Second-order bounds on the number of promoted electrons in H₃GeF

H₃GeF has Ge–F in that order along the threefold axis z, and one H in the yz plane. It has Ge–H = 1.54 Å, Ge–F = 1.75 Å and ∠HGeF = 107°. Ĥ is the Coulomb Hamiltonian of 14 electrons (30 more are frozen) in 9 orbitals: 8a₁² 9a₁² 5e⁴ 10a₁² 6e⁴ of Hartree–Fock (RHF) in cc-pVDZ, and the lowest 2 of the 4 virtual combinations closest to the STO-3G space. Its rounded integrals define a finite-basis problem, not the continuum one. Energies are in Eh, with totals counted from E(RHF) = −2176.543 Eh. The Fock levels are 8a₁ −1.522 (86% on F), 9a₁ −0.761 (49% on Ge), 5e −0.619 (87% on F), 10a₁ −0.598 (59% on F), 6e −0.484 (59% on H), 11a₁ 0.318 (68% on Ge) and 12a₁ 0.354 (52% on Ge). Percentages are uncertified weights of orbitals on sets of like atoms and, below, of vectors in excitations i → a of the RHF determinant (only the largest are listed).

ψ is the lowest of 302 ¹A′ states (in Cs), and A is the number of promoted electrons, the total occupation of the orbitals that RHF leaves empty. Operators are projected on these states. Enclose ⟨A⟩ in ψ with a width quadratic in the error of the trial states φ: the normalized Møller–Plesset wavefunctions through a given order. A sharp floor under the second level may be used. Bounds are rounded outwards. Widths are taken from the printed bounds; other table entries, intermediate steps and diagnostics use unrounded values.

As exceptions, shares of the width and ratios quoted in the text come from the printed numbers. The bound s on the sine of φ's angle to ψ is rounded up.

The one-electron matrix of A has the rounded eigenvalues 0 (×7), 1 (×2). Filling the unrounded ones from either end with 7 pairs gives A₋ = 0 ≤ A ≤ A₊ = 4. The second ¹A′ level (46% 5e → 11a₁), rounded down, is β = 0.432. A verified Cholesky factorization of Ĥ − β plus a rank-one term proves that only ψ lies below it (this step needs the whole matrix, and is not timed below). Let E and a be the means in φ, r = (Ĥ − E)φ, σ = ‖r‖ and f = (A − a)φ. By Temple and Eckart, the sine of φ's angle to ψ is at most s = σ/√(σ² + (β − E)²).

For x ⊥ φ, subtracting [Ĥ, |x⟩⟨φ| − |φ⟩⟨x|] from A leaves ⟨A⟩ unchanged since ψ is an eigenstate (the hypervirial theorem). In φ, the mean becomes a′ = a − 2⟨r, x⟩ and the spread ρ = ‖f − Kx‖, where K is Ĥ − E projected off φ. Splitting ψ along and across φ then puts ⟨A⟩ between a′ ∓ 2sρ + s²(A∓ − a′ ∓ 2σ‖x‖), and solving Kx ≈ f removes the term linear in s.

Order 2 has E = −0.0198 and σ = 0.01601, so s = 0.01601/√(0.01601² + 0.4518²) ≈ 0.0355. It has a = 0.02322, ‖f‖ = 0.2142 and ⟨r, f⟩ = −0.00251. On f, K has mean 1.4966 and root mean square 1.5607, so the best multiple is x = (1.4966/1.5607²) f = 0.614 f, with ρ = 0.2142×√(1 − (1.4966/1.5607)²) ≈ 0.0608. With x minimizing ρ among m vectors f, Kf, …:
m | ms | ρ | ‖x‖ | a′ | 2sρ | lower | upper
0 | – | 0.214 | 0 | 0.02322 | 0.0152 | 0.008 | 0.044
1 | 3 | 0.0608 | 0.132 | 0.02630 | 0.00430 | 0.021 | 0.036
2 | 10 | 0.0262 | 0.151 | 0.02699 | 0.00186 | 0.0250 | 0.0339
4 | 17 | 0.00696 | 0.162 | 0.02746 | 0.000493 | 0.0269 | 0.0330
8 | 25 | 0.000581 | 0.164 | 0.02755 | 4.11×10⁻⁵ | 0.0274 | 0.0326
16 | 36 | 3.31×10⁻⁶ | 0.164 | 0.02755 | 2.34×10⁻⁷ | 0.0275 | 0.0326

At m = 8 the bounds are 0.02755 − 4.11×10⁻⁵ − 0.00125×(0.028 + 0.0052) and 0.02755 + 4.11×10⁻⁵ + 0.00125×(3.972 + 0.0052). The two terms in ρ are then 1.6% of the width, against 84% at m = 0. The last x is 27% 10a₁² → 11a₁², 21% 6e² → 12a₁² and 11% 6e² → 11a₁ 12a₁, and its largest contributions to a′ − a are 0.0012 (10a₁² → 11a₁²), 0.00048 (6e² → 12a₁²) and 0.00046 (9a₁ 10a₁ → 11a₁²).

Diagonalization gives 0.0279536, from which these errors are counted. Each row uses the first m within 15% of its best width, and the last column divides its width by 0.0280, the distance from RHF's 0 to the uncertified true 0.0280 (A₋ or A₊ marks a bound no better than that):
φ | dimension | σ | s | error of a | of the last a′ | width at m = 0 | m used | lower | upper | relative width
RHF | 1 | 0.176 | 0.378 | −0.028 | −0.028 | 0.58 | 0 | A₋ | 0.58 | 21
order 1 | 76 | 0.0455 | 0.101 | −0.013 | −0.0027 | 0.10 | 4 | 0.023 | 0.067 | 1.6
order 2 | 302 | 0.0160 | 0.0355 | −0.0047 | −0.00040 | 0.036 | 8 | 0.0274 | 0.0326 | 0.19
order 3 | 302 | 0.00621 | 0.0138 | −0.0018 | −6.6×10⁻⁵ | 0.015 | 8 | 0.02786 | 0.02866 | 0.029
order 4 | 302 | 0.00250 | 0.00555 | −0.00070 | −1.1×10⁻⁵ | 0.0054 | 8 | 0.02793 | 0.02808 | 0.0054
order 6 | 302 | 0.000430 | 0.000953 | −0.00010 | −3.2×10⁻⁷ | 0.00090 | 16 | 0.0279532 | 0.0279569 | 0.00013

For RHF the commutator gains less than 15%. From order 1 to order 6, s falls 110-fold, the plain width 110-fold and the corrected one 12000-fold. Every other configuration has A ≥ 1, so the RHF determinant has a weight of at least 0.9720431 in ψ. The largest changes of occupation from RHF are 9a₁ −0.005, 10a₁ −0.012, 6e −0.009, 11a₁ +0.017 and 12a₁ +0.011 (uncertified).

Changing Ge–F from 1.75 Å, with new orbitals, order 6 gives:
Ge–F | RHF | range | s | m | ρ | a′ | lower | upper
2.00 Å | 0 | [0, 4] | 0.0024 | 16 | 7.0×10⁻⁶ | 0.042034 | 0.042033 | 0.042056
2.40 Å | 0 | [0, 4] | 0.0095 | 16 | 2.9×10⁻⁵ | 0.07592 | 0.07591 | 0.07628
2.80 Å | 0 | [0, 4] | 0.032 | 16 | 7.8×10⁻⁵ | 0.1273 | 0.1271 | 0.1311

So ⟨A⟩ rises at each step from 1.75 Å to 2.80 Å.